Which operators carry a lower bound: 8 electrons in 6 orbitals of formaldehyde oxide with the three bonds at C in one plane

Formaldehyde oxide (CH₂O₂, SMILES C=[O+][O-], with its heavy atoms numbered from the left), with the three bonds at C in one plane. Bond lengths in Å: C–O2 1.25; C–H5 1.08. We keep 8 electrons in 6 localized RHF/6-31G orbitals, and freeze the other 16. Filled in the mean field: 1 = σ(C–H5), 2 = π(C–O2), 3 = p(O3), 4 = p′(O3). Empty: 5 = π*(C–O2), 6 = σ*(C–H5).

Let a_p and b_p remove an up and a down electron from orbital p, and E_pq = a_p†a_q + b_p†b_q. Then H = Σ h_pq E_pq + ½ Σ (pq|rs) (E_pq E_rs − δ_qr E_ps) is defined by these rounded integrals, with h_pq = h_qp and (pq|rs) = (qp|rs) = (rs|pq). Any others are set to zero. That can drop small repulsion integrals. With that and the rounding, this H is only a model of the active space. Energies are in millihartree.
h11 = −3003, h22 = −3217, h33 = −3525, h44 = −3465, h55 = −2820, h66 = −2073, h13 = −24, h16 = −257, h24 = −166, h25 = 177, h36 = 46, h45 = −192
(11|11) = 708, (11|22) = 358, (11|33) = 189, (11|44) = 210, (11|55) = 427, (11|66) = 648, (22|22) = 596, (22|33) = 316, (22|44) = 330, (22|55) = 508, (22|66) = 351, (33|33) = 778, (33|44) = 659, (33|55) = 315, (33|66) = 192, (44|44) = 688, (44|55) = 336, (44|66) = 211, (55|55) = 514, (55|66) = 413, (66|66) = 646
(12|12) = 13, (14|14) = 4, (15|15) = 32, (16|16) = 158, (24|24) = 15, (25|25) = 154, (26|26) = 8, (34|34) = 35, (35|35) = 4, (36|36) = 2, (45|45) = 68, (46|46) = 2, (56|56) = 20
(11|13) = −6, (11|16) = 12, (11|24) = −37, (11|25) = 88, (11|36) = 11, (11|45) = −77, (22|13) = 3, (22|16) = 69, (22|24) = 18, (22|25) = −116, (22|45) = −46, (33|13) = 5, (33|16) = 27, (33|24) = 34, (33|25) = −54, (33|36) = −25, (33|45) = 132, (44|13) = 4, (44|16) = 32, (44|24) = 33, (44|25) = −46, (44|36) = −20, (44|45) = 134, (55|13) = 2, (55|16) = 95, (55|24) = −9, (55|25) = −10, (55|45) = −52, (66|13) = −6, (66|16) = −17, (66|24) = −33, (66|25) = 79, (66|36) = 11, (66|45) = −71
(12|14) = −7, (12|15) = 20, (12|26) = 9, (12|46) = −5, (12|56) = 14, (13|16) = 4, (14|15) = −11, (14|26) = −4, (14|46) = 2, (14|56) = −7, (15|26) = 13, (15|35) = 2, (15|46) = −7, (15|56) = 22, (16|24) = −11, (16|25) = 30, (16|36) = −4, (16|45) = −21, (23|34) = 2, (24|25) = −41, (24|36) = −2, (24|45) = 16, (25|36) = 3, (25|45) = −24, (26|46) = −4, (26|56) = 12, (34|35) = 11, (36|45) = −7, (46|56) = −6

E₀ is the lowest energy of this finite-basis H for 8 electrons with total spin 0. ⟨H⟩ is linear in the moments γ_pq = ⟨E_pq⟩ and Γ(pq|rs) = ⟨E_pq E_rs⟩ − δ_qr γ_ps, the spin-free one- and two-electron reduced density matrices (RDMs). As H is real, we can take the state to be real, with γ_pq = γ_qp and Γ(pq|rs) = Γ(rs|pq) = Γ(qp|sr). Minimizing ⟨H⟩ over all values of the moments that meet a chosen set of necessary conditions is a semidefinite program, and gives a lower bound (the variational 2-RDM method, or bootstrap).

Our operators are the excitations E_pq, the triplet excitations M_pq = √6 b_p†a_q, the singlet pairs S_pq = b_q a_p + b_p a_q, the triplet pairs T_pq = √6 a_q a_p, the hole pairs S† and T†, and c_p = √2 a_p and c†. The square roots only clear fractions. Averaging a state over all directions of its spin leaves γ and Γ unchanged, so we always do so, for trial states too. Then γ and Γ determine the averages of our operators' products. Normal ordering gives
⟨E_pq†E_rs⟩ = δ_pr γ_qs + Γ(qp|rs)
⟨M_pq†M_rs⟩ = 3δ_pr γ_qs − Γ(qp|rs) − 2Γ(qs|rp)
⟨S_pq†S_rs⟩ = Γ(pr|qs) + Γ(ps|qr)
⟨T_pq†T_rs⟩ = Γ(pr|qs) − Γ(ps|qr)
For holes, add 2δ_pq w_rs + 2δ_rs w_pq − δ_ps w_rq − δ_rq w_ps to each Γ(pq|rs), where w = δ − γ.

The N-representability conditions that we impose are:
- Sum rules, two for the number of electrons and one for the total spin: Σ γ_pp = 8, Σ_r Γ(pq|rr) = 7γ_pq and Σ_r Γ(pr|rq) = −2γ_pq.
- Box bounds: 0 ≤ γ_pp ≤ 2, 0 ≤ Γ(pp|qq) ≤ 4, and any other γ is within ±1 and Γ within ±2.
- ⟨A†A⟩ ≥ 0 for each single operator A above.
- The square O†O has ⟨O†O⟩ ≥ 0 for every real combination O of the operators in a chosen basis, so that their moment matrix ⟨A†B⟩ is positive semidefinite. It has a block for each type of operator, and the constant 1 counts as type E. Complete blocks give the P (S, T), Q (S†, T†) and G (E, M) conditions.

This H is small enough to diagonalize, so we do that first. To make a trial state, we take the main kets of the exact lowest state, and optimize and round their amplitudes. This trial state, which we don't normalize, gives an upper bound. In its kets, pq creates the singlet pair a_p†b_q† + a_q†b_p†, and pp creates a_p†b_p†.
ψ = 200|11 22 33 44⟩ − 40|11 33 44 55⟩ − 19|11 22 33 55⟩ − 18|11 24 33 55⟩ − 17|22 33 44 66⟩ − 9|11 22 33 45⟩ + 6|11 25 33 44⟩ + 4|12 33 44 56⟩ + 4|33 44 55 66⟩ − 3|14 22 33 56⟩ − 3|22 33 44 55⟩ + 2|22 33 55 66⟩ + 2|24 33 55 66⟩ + |11 22 36 45⟩ − |16 22 33 44⟩ + |16 22 33 45⟩ + |16 22 33 55⟩ + |22 33 45 66⟩
Its energy is U ≈ −15594.518, and its correlation energy, counted from its first ket, is 59. The orbitals hold 1.98, 1.91, 2.00, 1.96, 0.13 and 0.02 electrons. By the gap we mean U minus the lower bound, and by a gain or loss a rise or fall of the lower bound. We also use E₀ to judge our progress and decide when to stop.

We start with all 157 operators in the basis. The bound is then −15596.885, and the gap is 2.367. Adding the T1 and T2 conditions as well, ⟨O†O + OO†⟩ ≥ 0 for every cubic O, would leave 0.356. The question is which of our operators the bound needs, if we let the gap grow to a limit of about 14. Choices are made before rounding, and ties or very near ties are broken arbitrarily. Gains, losses and computed bounds follow from the rounded gaps, so a very small gain or loss shows as zero. Moments, matrix entries, weights and other diagnostics are each rounded from unrounded values, so they can disagree in the last digits, or show as zero when small. Numbers are computed in floating point unless they are called proved. Proved bounds are rounded outwards, and the windows between them come from the printed numbers, as do percentages. By the minimizer we mean the optimal moments, taken near their analytic centre if they aren't unique.

Leaving aside the smallest blocks:
block | operators | gap without it | gap with no other block
E | 37 | 26.88 | 72.1
M | 36 | 4.82 | 903
S | 21 | 3.33 | 4039
S† | 21 | 17.93 | 3314
T | 15 | 2.367 | 8528
T† | 15 | 2.981 | 8235

The dual solution is a certificate: it writes ⟨H⟩ as the bound plus nonnegative terms, such as weighted squares. A term's slack is its value in ψ, so the slacks add up to the gap and show where the bound, or ψ, falls short. In a tight certificate, an operator's square can therefore have a large weight only if the operator nearly annihilates ψ. A certificate's split into squares isn't unique, so squares that we quote in different places can come from different splits.

These are some of the certificate's main squares:
weight | operator | slack
360 | E16 − 0.17 E66 + 0.16 E55 − 0.14 E11 + … | 0.21
183 | S25† + 0.39 S45† − 0.33 S22† − 0.15 S24† + … | 0.06
143 | S44† + 0.4 S45† + 0.26 S24† + 0.07 S55† + … | 0.02
117 | S11† + 0.16 S13† + 0.11 S16† − 0.1 S24† + … | 0.13
112 | E66 + 0.98 E11 − 0.52 E45 − 1.21 + … | 0.16
103 | M25 + 0.27 M45 − 0.23 M11 − 0.17 M52 + … | 0.11
65 | M16 − 0.36 M36 + 0.11 M31 − 0.11 M45 + … | 0.07
43 | M45 − 0.37 M31 − 0.34 M44 + 0.23 M55 + … | 0.04
The sum E11 + E66 counts the electrons in σ(C–H5) and σ*(C–H5) together, and that number fluctuates much less than its parts: its variance is 0.00092 in ψ, against 0.032 for E66 alone.
The operator S22† + 1.7 S24† puts an electron into the combination of orbitals φ2 + 1.7φ4 (where φ_p is orbital p), which already holds 2.00 electrons. So its square averages to only 0.0082 in ψ, against 0.15 for S22† alone.
To see why S44† and S55† go together, note that S44†|11 22 33 55⟩ = S55†|11 22 33 44⟩. These kets have amplitudes −19 and 200 in ψ, so they cancel in S44† + 0.095 S55†. Its square averages to 0.00017 in ψ, against 0.034 for S44† alone.

We first remove the whole of blocks T, c and c†, which leaves a gap of 2.367. We then try removing each operator in turn, and drop E13, E15, E23, E32, E33, E34, E35, E43, E53, E64, M12, M13, M14, M15, M21, M23, M26, M32, M33, M34, M35, M41, M43, M46, M51, M53, M56, M62, M64, M65, S12, S13, S14, S15, S23, S26, S33, S34, S35, S36, S46, S56, S36†, T12†, T13†, T14†, T24† and T36†, which add little. That leaves a gap of 2.433. From here we remove one operator at a time. Removing an operator is like adding an infinite ε to its diagonal entry in the moment matrix. As ε grows, the bound falls at the rate Z, the operator's diagonal entry in the certificate's Gram matrix. But Z shrinks as other operators take over, at first over the range r = −Z/(dZ/dε). So Zr is a rough guide to the loss. It is usually too low, and far too low if the others can't take over fully. One extra solve gives Z and r for every operator, from the interior-point solver's Hessian on the central path at a barrier weight of gap/200. The first time, we try every removal by solving again. After that we try the four with the least Zr, five at random, and those that lost least when last tried. We take the one that loses least, and the tables show it with a random sample of the others that we tried.

Next we remove these, with the gap after each: S26† → 2.437; E62 → 2.442; E46 → 2.451; T26† → 2.460; the constant → 2.474; M63 → 2.496.

With 76 operators left, the gap is 2.496. We try 14 removals, and show 7.
operator | Z | r | Zr | loss
E26 | 5.1 | 0.0027 | 0.014 | 4.00
E31 | 11 | 0.0032 | 0.035 | 0.088
E42 | 13 | 0.0014 | 0.018 | 0.119
M24 | 4.6 | 0.0084 | 0.039 | 0.391
M52 | 1.9 | 0.11 | 0.21 | 1.54
S15† | 5.2 | 0.0088 | 0.046 | 0.030
T46† | 0.75 | 0.11 | 0.083 | 0.173
We remove S15†, which puts a singlet pair into σ(C–H5) and π*(C–O2). That makes E44 matter more: its loss rises from 0.56 to 0.82.
The new minimizer has Γ(12|53) = 0.004 (0.000 in ψ; coefficient 0 in ⟨H⟩) and Γ(14|53) = 0.004 (0.000 in ψ; coefficient 0 in ⟨H⟩). For A = S23†, B = S34† and C = S15†,
⟨A†A⟩ = 2 − γ22 − γ33 + Γ(22|33) + Γ(23|32) = 0.000
⟨A†B⟩ = −γ24 + Γ(23|34) + Γ(24|33) = 0.000, ⟨B†B⟩ = 2 − γ33 − γ44 + Γ(33|44) + Γ(34|43) = 0.000
⟨A†C⟩ = Γ(12|53) + Γ(13|52) = 0.008, ⟨B†C⟩ = Γ(13|54) + Γ(14|53) = 0.007, ⟨C†C⟩ = 2 − γ11 − γ55 + Γ(11|55) + Γ(15|51) = 0.012
So O = A + B − 0.8C has ⟨O†O⟩ = −0.016, against 0.0092 in ψ.

Next we remove these, with the gap after each: E41 → 2.586; E51 → 2.621.

With 73 operators left, the gap is 2.621. We try 10 removals, and show 8.
operator | Z | r | Zr | loss
E42 | 19 | 0.0016 | 0.030 | 0.273
E63 | 0.057 | 1.8 | 0.10 | 0.109
M42 | 9.2 | 0.0028 | 0.026 | 0.107
S25 | 2.8 | 0.025 | 0.070 | 0.367
S55 | 7.8 | 0.020 | 0.16 | 1.81
S22† | 96 | 0.0036 | 0.35 | 1.16
S46† | 1.4 | 0.026 | 0.036 | 0.099
T15† | 0.65 | 0.026 | 0.017 | 0.066
We remove T15†, which puts a triplet pair into σ(C–H5) and π*(C–O2).
The new minimizer has γ55 = 0.1327 (0.1305 in ψ) and γ13 = 0.0017 (−0.0002 in ψ; coefficient −48 in ⟨H⟩, counting every term with this moment). For A = T35†, B = T15† and C = T46†,
⟨A†A⟩ = 6 − 3γ33 − 3γ55 + Γ(33|55) − Γ(35|53) = 0.0004
⟨A†B⟩ = −3γ13 + Γ(13|55) − Γ(15|53) = −0.0086, ⟨B†B⟩ = 6 − 3γ11 − 3γ55 + Γ(11|55) − Γ(15|51) = 0.039
⟨A†C⟩ = Γ(34|56) − Γ(36|54) = 0.006, ⟨B†C⟩ = Γ(14|56) − Γ(16|54) = 0.035, ⟨C†C⟩ = 6 − 3γ44 − 3γ66 + Γ(44|66) − Γ(46|64) = 0.11
So O = A + 0.3B − 0.2C has ⟨O†O⟩ = −0.0035, against 0.0044 in ψ.

Next we remove these, with the gap after each: S46† → 2.777; E31 → 2.851.

With 70 operators left, the gap is 2.851. We try 17 removals, and show 7.
operator | Z | r | Zr | loss
M42 | 9.0 | 0.0030 | 0.027 | 1.07
S44 | 0.056 | 1.0 | 0.056 | 0.103
S13† | 32 | 0.010 | 0.32 | 12.60
S16† | 36 | 0.0041 | 0.15 | 0.65
S33† | 134 | 0.00054 | 0.072 | 130.0
S35† | 49 | 0.023 | 1.1 | 2.13
T35† | 125 | 0.0059 | 0.74 | 14.72
We remove S44, which takes a singlet pair from p′(O3).

Next we remove T46†, which leaves a gap of 3.08.

With 68 operators left, the gap is 3.08. We try 12 removals, and show 7.
operator | Z | r | Zr | loss
E14 | 7.4 | 0.012 | 0.089 | 4.18
E63 | 0.079 | 1.5 | 0.12 | 0.19
M42 | 8.3 | 0.0034 | 0.028 | 1.09
S24 | 0.078 | 1.3 | 0.10 | 0.22
S16† | 37 | 0.0038 | 0.14 | 8.63
S45† | 52 | 0.0034 | 0.18 | 48.4
T45† | 51 | 0.0013 | 0.066 | 0.19
We remove T45†, which puts a triplet pair into p′(O3) and π*(C–O2). That makes E22 matter more: its loss rises from 0.28 to 0.40.
The new minimizer has γ55 = 0.135 (0.131 in ψ) and Γ(14|65) = 0.008 (0.001 in ψ; coefficient −14 in ⟨H⟩). For A = T16† and B = T45†,
⟨A†A⟩ = 6 − 3γ11 − 3γ66 + Γ(11|66) − Γ(16|61) = 0.001
⟨A†B⟩ = Γ(14|65) − Γ(15|64) = 0.015, ⟨B†B⟩ = 6 − 3γ44 − 3γ55 + Γ(44|55) − Γ(45|54) = 0
So O = A − B has ⟨O†O⟩ = −0.029, against 0.0035 in ψ.

With 67 operators left, the gap is 3.27. We try 15 removals, and show 7.
operator | Z | r | Zr | loss
E12 | 18 | 0.010 | 0.18 | 0.35
E14 | 2.5 | 0.0083 | 0.021 | 3.99
E63 | 0.077 | 1.5 | 0.12 | 0.16
M24 | 4.2 | 0.0086 | 0.036 | 0.94
S24 | 0.10 | 1.2 | 0.12 | 0.27
S45 | 1.0 | 0.037 | 0.037 | 0.55
S24† | 72 | 0.0013 | 0.094 | 8.99
We remove E63, which moves an electron from p(O3) to σ*(C–H5).

With 66 operators left, the gap is 3.43. We try 14 removals, and show 8.
operator | Z | r | Zr | loss
E14 | 2.3 | 0.0092 | 0.021 | 3.99
E36 | 66 | 0.014 | 0.92 | 141.6
E42 | 16 | 0.0015 | 0.024 | 11.10
M11 | 53 | 0.011 | 0.58 | 0.71
S24 | 0.10 | 1.2 | 0.12 | 0.25
S25 | 2.6 | 0.020 | 0.052 | 0.34
S55 | 3.5 | 0.087 | 0.30 | 1.41
T35† | 71 | 0.0031 | 0.22 | 21.01
We remove S24, which takes a singlet pair from π(C–O2) and p′(O3).
The new minimizer has Γ(16|16) = −0.189 (−0.170 in ψ; coefficient 158 in ⟨H⟩) and Γ(26|46) = 0.032 (0.000 in ψ; coefficient −8 in ⟨H⟩). For A = S66, B = S11, C = S55 and D = S24,
⟨A†A⟩ = 2Γ(66|66) = 0.0380
⟨A†B⟩ = 2Γ(16|16) = −0.3778, ⟨B†B⟩ = 2Γ(11|11) = 3.96
⟨A†C⟩ = 2Γ(56|56) = 0.0012, ⟨B†C⟩ = 2Γ(15|15) = −0.118, ⟨C†C⟩ = 2Γ(55|55) = 0.25
⟨A†D⟩ = 2Γ(26|46) = 0.064, ⟨B†D⟩ = 2Γ(12|14) = −0.02, ⟨C†D⟩ = 2Γ(25|45) = 0.34, ⟨D†D⟩ = Γ(22|44) + Γ(24|42) = 1.90
So O = A + 0.1B + 0.1C − 0.05D has ⟨O†O⟩ = −0.0024, against 0.0046 in ψ.

With 65 operators left, the gap is 3.68. We try 12 removals, and show 8.
operator | Z | r | Zr | loss
E12 | 18 | 0.010 | 0.18 | 0.34
E24 | 5.4 | 0.0056 | 0.030 | 9.64
E42 | 11 | 0.0021 | 0.023 | 11.10
M25 | 24 | 0.0035 | 0.084 | 0.65
S16 | 33 | 0.0043 | 0.14 | 0.53
S25 | 3.3 | 0.018 | 0.059 | 0.34
T23† | 92 | 0.0020 | 0.18 | 0.46
T25† | 37 | 0.0020 | 0.074 | 0.29
We remove T25†, which puts a triplet pair into π(C–O2) and π*(C–O2).
The new minimizer has γ55 = 0.136 (0.131 in ψ) and Γ(15|62) = 0.008 (0.001 in ψ; coefficient 26 in ⟨H⟩). For A = T16† and B = T25†,
⟨A†A⟩ = 6 − 3γ11 − 3γ66 + Γ(11|66) − Γ(16|61) = 0.001
⟨A†B⟩ = Γ(12|65) − Γ(15|62) = −0.015, ⟨B†B⟩ = 6 − 3γ22 − 3γ55 + Γ(22|55) − Γ(25|52) = 0
So O = A + B has ⟨O†O⟩ = −0.029, against 0.0036 in ψ.

Next we remove T16†, which leaves a gap of 3.97.

With 63 operators left, the gap is 3.97. We try 11 removals, and show 5.
operator | Z | r | Zr | loss
E12 | 18 | 0.0050 | 0.090 | 0.16
E24 | 5.4 | 0.0055 | 0.030 | 9.56
E26 | 5.4 | 0.0040 | 0.022 | 4.01
E42 | 13 | 0.0020 | 0.026 | 11.06
S25 | 3.7 | 0.022 | 0.081 | 0.39
We remove E12, which moves an electron from π(C–O2) to σ(C–H5).
The new minimizer has Γ(12|65) = −0.038 (0.00 in ψ; coefficient 28 in ⟨H⟩), γ22 = 1.907, γ66 = 0.021, Γ(12|21) = −1.890 and Γ(56|65) = −0.008. For O = E56 + 0.9 E12,
⟨O†O⟩ = [γ66 + Γ(56|65)] + 0.81[γ22 + Γ(12|21)] + 1.8Γ(12|65) = 0.013 + 0.014 − 0.068 = −0.041, against 0.032 in ψ.

With 62 operators left, the gap is 4.13. We try 12 removals, and show 7.
operator | Z | r | Zr | loss
E14 | 1.5 | 0.017 | 0.026 | 3.98
E42 | 14 | 0.0021 | 0.029 | 11.03
M44 | 24 | 0.0058 | 0.14 | 8.71
S22 | 0.078 | 1.5 | 0.12 | 0.15
S25 | 4.1 | 0.020 | 0.082 | 0.40
S66 | 37 | 0.0059 | 0.22 | 1.25
T35† | 60 | 0.0047 | 0.28 | 21.85
We remove S22, which takes a singlet pair from π(C–O2).
The new minimizer has Γ(16|16) = −0.1886 (−0.170 in ψ; coefficient 158 in ⟨H⟩), Γ(26|26) = −0.034 (−0.001 in ψ; coefficient 8 in ⟨H⟩), Γ(15|15) = −0.071 (−0.03 in ψ; coefficient 32 in ⟨H⟩), Γ(11|11) = 1.98, Γ(12|12) = 0.02, Γ(22|22) = 1.89, Γ(25|25) = −0.373, Γ(55|55) = 0.126, Γ(56|56) = 0.0057 and Γ(66|66) = 0.0181. For O = S66 + 0.14 S55 + 0.1 S11 + 0.05 S22,
⟨O†O⟩ = 2Γ(66|66) + 0.0392Γ(55|55) + 0.02Γ(11|11) + 0.005Γ(22|22) + 0.56Γ(56|56) + 0.4Γ(16|16) + 0.2Γ(26|26) + 0.056Γ(15|15) + 0.028Γ(25|25) + 0.02Γ(12|12) = 0.0902 (diagonal) − 0.0931 (cross terms) = −0.0029, against 0.0045 in ψ.

Next we remove T56†, which leaves a gap of 4.67.

With 60 operators left, the gap is 4.67. We try 14 removals, and show 7.
operator | Z | r | Zr | loss
E42 | 15 | 0.0023 | 0.035 | 10.96
E56 | 86 | 0.032 | 2.8 | 1.89
M24 | 4.5 | 0.0078 | 0.035 | 0.90
M66 | 16 | 0.015 | 0.24 | 0.44
S16 | 50 | 0.0077 | 0.39 | 0.80
S25 | 3.8 | 0.026 | 0.10 | 0.46
T23† | 73 | 0.0038 | 0.28 | 0.52
We remove M66, which flips the spin in σ*(C–H5). That makes M22 matter more: its loss rises from 7.33 to 12.52.
The new minimizer has Γ(36|66) = −0.008 (0.000 in ψ; coefficient 22 in ⟨H⟩). For A = M66 and B = M36,
⟨A†A⟩ = 3γ66 − 3Γ(66|66) = 0.008
⟨A†B⟩ = −3Γ(36|66) = 0.025, ⟨B†B⟩ = 3γ66 − 2Γ(33|66) − Γ(36|63) = 0.014
So O = A − 0.9B has ⟨O†O⟩ = −0.026, against 0.0086 in ψ.

Next we remove these, with the gap after each: S11 → 5.51; T23† → 6.06.

With 57 operators left, the gap is 6.06. We try 18 removals, and show 6.
operator | Z | r | Zr | loss
E14 | 2.0 | 0.017 | 0.034 | 4.00
M11 | 73 | 0.025 | 1.8 | 20.72
S16 | 39 | 0.0092 | 0.36 | 0.90
S25 | 5.9 | 0.050 | 0.30 | 0.52
S16† | 19 | 0.0045 | 0.086 | 64.1
T35† | 43 | 0.0083 | 0.36 | 202.5
We remove S25, which takes a singlet pair from π(C–O2) and π*(C–O2).
The new minimizer has Γ(46|56) = 0.027 (0.000 in ψ; coefficient −12 in ⟨H⟩), Γ(26|56) = −0.020 (0.000 in ψ; coefficient 24 in ⟨H⟩), Γ(22|55) = 0.104, Γ(24|55) = 0.104, Γ(25|52) = −0.048, Γ(25|54) = −0.058, Γ(44|55) = 0.21, Γ(45|54) = −0.09 and Γ(66|66) = 0.019. For O = S66 + 0.8 S25 − 0.6 S45,
⟨O†O⟩ = 2Γ(66|66) + 0.64[Γ(22|55) + Γ(25|52)] + 0.36[Γ(44|55) + Γ(45|54)] + 3.2Γ(26|56) − 2.4Γ(46|56) − 0.96[Γ(24|55) + Γ(25|54)] = 0.038 + 0.036 + 0.043 − 0.064 − 0.065 − 0.044 = −0.056, against 0.047 in ψ.

Next we remove S56†, which leaves a gap of 7.18.

With 55 operators left, the gap is 7.18. We try 16 removals, and show 7.
operator | Z | r | Zr | loss
E24 | 6.8 | 0.017 | 0.12 | 9.60
M22 | 37 | 0.020 | 0.74 | 13.81
S16 | 32 | 0.0076 | 0.24 | 0.44
S45 | 1.6 | 0.21 | 0.34 | 0.61
S66 | 5.5 | 0.061 | 0.34 | 0.63
S12† | 13 | 0.0050 | 0.065 | 8.00
S34† | 289 | 0.019 | 5.5 | 320
We remove S16, which takes a singlet pair from σ(C–H5) and σ*(C–H5). That makes E44 matter more: its loss rises from 6.67 to 10.23.
The new minimizer has Γ(15|65) = −0.052 (0.00 in ψ; coefficient 44 in ⟨H⟩), Γ(11|66) = 0.002, Γ(16|61) = 0.002 and Γ(55|55) = 0.13. For O = S16 + 0.4 S55,
⟨O†O⟩ = [Γ(11|66) + Γ(16|61)] + 0.32Γ(55|55) + 1.6Γ(15|65) = 0.004 + 0.042 − 0.083 = −0.037, against 0.042 in ψ.

Next we remove these, with the gap after each: S55 → 7.82; S45 → 8.23; S66 → 8.23; M45 → 9.60.

With 50 operators left, the gap is 9.60. We try 11 removals, and show 8.
operator | Z | r | Zr | loss
E16 | 234 | 0.070 | 16 | 112.6
E24 | 11 | 0.017 | 0.19 | 9.91
E25 | 170 | 0.073 | 12 | 118.0
M22 | 27 | 0.020 | 0.54 | 23.7
M24 | 6.8 | 0.052 | 0.35 | 2.23
M25 | 32 | 0.045 | 1.4 | 1.82
S14† | 14 | 0.0077 | 0.11 | 11.96
S35† | 51 | 0.17 | 8.7 | 415
We remove M25, which moves an electron from π*(C–O2) to π(C–O2) and flips its spin. That makes E22 matter more: its loss rises from 46.4 to 70.7.
The new minimizer has Γ(12|51) = 0.02 (−0.04 in ψ; coefficient 40 in ⟨H⟩) and Γ(22|55) = 0.13 (0.08 in ψ). For A = M11, B = M25, C = M52 and D = M54,
⟨A†A⟩ = 3γ11 − 3Γ(11|11) = 0.01
⟨A†B⟩ = −Γ(11|25) − 2Γ(12|51) = −0.082, ⟨B†B⟩ = 3γ55 − 2Γ(22|55) − Γ(25|52) = 0.28
⟨A†C⟩ = −Γ(11|25) − 2Γ(12|51) = −0.08, ⟨B†C⟩ = −3Γ(25|25) = 1.15, ⟨C†C⟩ = 3γ22 − 2Γ(22|55) − Γ(25|52) = 5.50
⟨A†D⟩ = −Γ(11|45) − 2Γ(14|51) = −0.14, ⟨B†D⟩ = −3Γ(25|45) = −0.40, ⟨C†D⟩ = 3γ24 − 2Γ(24|55) − Γ(25|54) = −0.01, ⟨D†D⟩ = 3γ44 − 2Γ(44|55) − Γ(45|54) = 5.46
So O = A + B − 0.2C + 0.1D has ⟨O†O⟩ = −0.14, against 0.012 in ψ.

Every removal that we try now would take the gap past our limit, so we stop. A check of all the removals shows that the cheapest, of M24, would raise it to 14.77. We end with these 49 operators, for which the bound is −15605.94 and the gap is 11.42:
Block E: E11, E14, E16, E21, E22, E24, E25, E26, E36, E42, E44, E45, E52, E54, E55, E56, E61, E65, E66
Block M: M11, M16, M22, M24, M31, M36, M42, M44, M52, M54, M55, M61
Block S†: all but S15†, S26†, S36†, S46† and S56†
Block T†: T34†, T35†

Losses don't add. Two operators that can stand in for each other lose more together than the sum, and two that need each other lose less. We try a random 40 of the 712 pairs that share an orbital or a block. These are the three that lose most relative to the sum, the two that lose least, and two more at random:
A | B | without A | without B | without both
E21 | E56 | 64.1 | 84.2 | 88.2
E25 | M22 | 198.3 | 23.2 | 279.2
E45 | T34† | 101.2 | 327 | 573
E52 | E55 | 37.6 | 25.1 | 72.3
M11 | M55 | 20.8 | 32.1 | 102.6
M42 | S34† | 4.15 | 491 | 503
S34† | T35† | 491 | 327 | 505

The sum-of-squares certificate for the conditions that we chose, rounded to rational numbers and verified in exact arithmetic, proves E₀ ≥ −15605.95. These are some of its main squares:
weight | operator | slack
243 | E16 − 0.26 E66 + 0.2 E55 − 0.14 E11 + … | 0.8
192 | S44† + 0.46 S45† + 0.1 S24† + 0.08 S55† + … | 0.1
191 | E25 + 0.56 E11 + 0.55 E66 − 0.41 E42 + … | 1.8
143 | M16 + 0.47 M11 − 0.1 M61 − 0.07 M55 + … | 1.1
82 | S22† + 0.24 S45† + 0.2 S55† + … | 0.2
71 | E66 + 0.85 E11 − 0.46 E22 − 0.43 E55 + … | 0.2
Since E16 takes an electron from the nearly empty σ*(C–H5), it nearly annihilates ψ, and its square averages to only 0.017 there.

With the trial state, we have proved −15605.95 ≤ E₀ ≤ −15594.51, a window of 11.44, or 19% of ψ's correlation energy. Our earlier diagonalization gave E₀ ≈ −15594.87, so the lower bound is off by 11.08 and the upper by 0.36.